Barta bounds for the odd (0,0) level of charges 2 and −1 in a plane at R = 4

An electron in ℝ² has H = −½Δ − 2/r_A + 1/r_B in atomic units, with A and B fixed 4 apart. With ξ = (r_A+r_B)/4 and η = (r_B−r_A)/4, the odd (0,0) state is y f(ξ)g(η), y being the coordinate across the axis, where f has no node and g has no node. We enclose its energy E without any integral.

Bounds are rounded outwards (lower ones down, upper ones up). Gaps come from the printed bounds.

For E = −(1/8)p², 2r_Ar_B(H−E) acts on fg as the sum of
X = −(ξ²−1)∂² − 3ξ∂ + p²(ξ²−1) − 4ξ and Y = −(1−η²)∂² + 3η∂ + p²(1−η²) − 12η.
X's lowest eigenvalue α and Y's lowest β grow with p and cancel at this level, so α + β ≥ 0 at some p proves E ≥ −(1/8)p². By Barta's inequality they lie within the ranges of Xf/f and Yg/g for positive trial functions.

From below, take p = 2.285, t = (ξ−1)/(ξ+1) in [0,1), and f = (ξ+1)^(−0.62) e^(−2.285ξ)h(t). Then Xf/f has the term (4.57×0.88 − 4)ξ ≥ 0.0216, and the rest is 3.7634 − 0.0744t − [t(1−t)²h″ + (1.5 − 12.38t + 1.74t²)h′]/h. Put h = exp(∫v dt) with v = 0.01. That makes the rest
3.7484 + 0.0493t − 0.0172t² − 0.0001t³,
which runs from 3.7484 at t = 0 to 3.7804 at 1. Adding the ξ term's 0.0216, α ≥ 3.770.
Put g = exp(∫v dη) with v = 3.05 − 0.41η + 0.11η². Then Yg/g = 5.2212 − 12η − 5.2212η² − (1−η²)(8.8925 − 2.281η + 0.8391η² − 0.0902η³ + 0.0121η⁴) + 3η(3.05 − 0.41η + 0.11η²)
= −3.6713 − 0.569η + 1.6022η² − 1.8608η³ + 0.827η⁴ − 0.0902η⁵ + 0.0121η⁶,
whose turning and end values are 1.2900 at η = −1, −3.7420 at 0.34, −3.7370 at 0.62 and −3.7500 at 1. So β ≥ −3.750, α + β ≥ 0.02, and E ≥ −(1/8)(2.285)² ≥ −0.6527. Here and below, coefficients are shown rounded, but each step and value uses the exact ones.

From above, take p = 2.25, and f = (ξ+1)^(−0.62) e^(−2.25ξ)h(t). Then Xf/f has the term (4.5×0.88 − 4)ξ ≤ −0.04, and the rest is 3.72 − 0.074t − [t(1−t)²h″ + (1.5 − 12.24t + 1.74t²)h′]/h. Put h = exp(∫v dt) with v = 0.01. That makes the rest
3.705 + 0.048t − 0.017t² − 0.0001t³,
which runs from 3.705 at t = 0 to 3.736 at 1. Adding the ξ term's −0.04, α ≤ 3.70.
Put g = exp(∫v dη) with v = 3.43 − 1.24η + 0.57η². Then Yg/g = 5.063 − 12η − 5.063η² − (1−η²)(10.525 − 7.366η + 5.448η² − 1.414η³ + 0.325η⁴) + 3η(3.43 − 1.24η + 0.57η²)
= −5.462 + 5.656η − 3.705η² − 4.243η³ + 5.123η⁴ − 1.414η⁵ + 0.325η⁶,
whose turning and end values are −3.720 at η = −1, −8.485 at −0.60, −3.741 at 0.66, −3.769 at 0.87 and −3.720 at 1. So β ≤ −3.72, α + β ≤ −0.02, and E ≤ −(1/8)(2.25)² ≤ −0.632.

At p = 2.285, α's floor 3.770 becomes 3.71 without the coefficient 0.01. At p = 2.285, β's floor −3.750 becomes −12.90 without the coefficient 3.05, −4.72 without the coefficient −0.41 and −4.08 without the coefficient 0.11.

Tuning p and the polynomials in the two exponents, of the listed degrees in t and η, gives these bounds on E. It starts from a fit to the finite-difference results below. The slack is how far the floors lie under α and β at the true p.
degrees | lower | upper | gap/(−E) | slack under α, β | time
0, 0 | −3.14 | none | – | 0.07, 8 | 6 ms
0, 1 | −0.667 | −0.221 | 69% | 0.07, 0.1 | 40 ms
1, 2 | −0.651 | −0.604 | 7.3% | 0.001, 0.02 | 0.1 s
1, 3 | −0.6487 | −0.6408 | 1.2% | 0.001, 0.003 | 70 ms
2, 4 | −0.6484 | −0.6471 | 0.20% | 2×10⁻⁵, 0.0009 | 0.1 s
3, 6 | −0.648236 | −0.648161 | 0.012% | <10⁻⁶, 0.0002 | 0.2 s
4, 8 | −0.648233 | −0.648211 | 0.0034% | <10⁻⁶, 0.0001 | 0.2 s

Finite differences, uncertified, give E ≈ −0.648221 and α = −β ≈ 3.755. At degree 3, the best Yg/g touches its floor at 0.40 (weight 0.24) and 0.86 (weight 0.76), the weights being the Lagrange multipliers of the search for the highest floor. As a distribution these have ⟨η⟩ = 0.75 and ⟨η²⟩ = 0.60, against the true 0.75 and 0.60.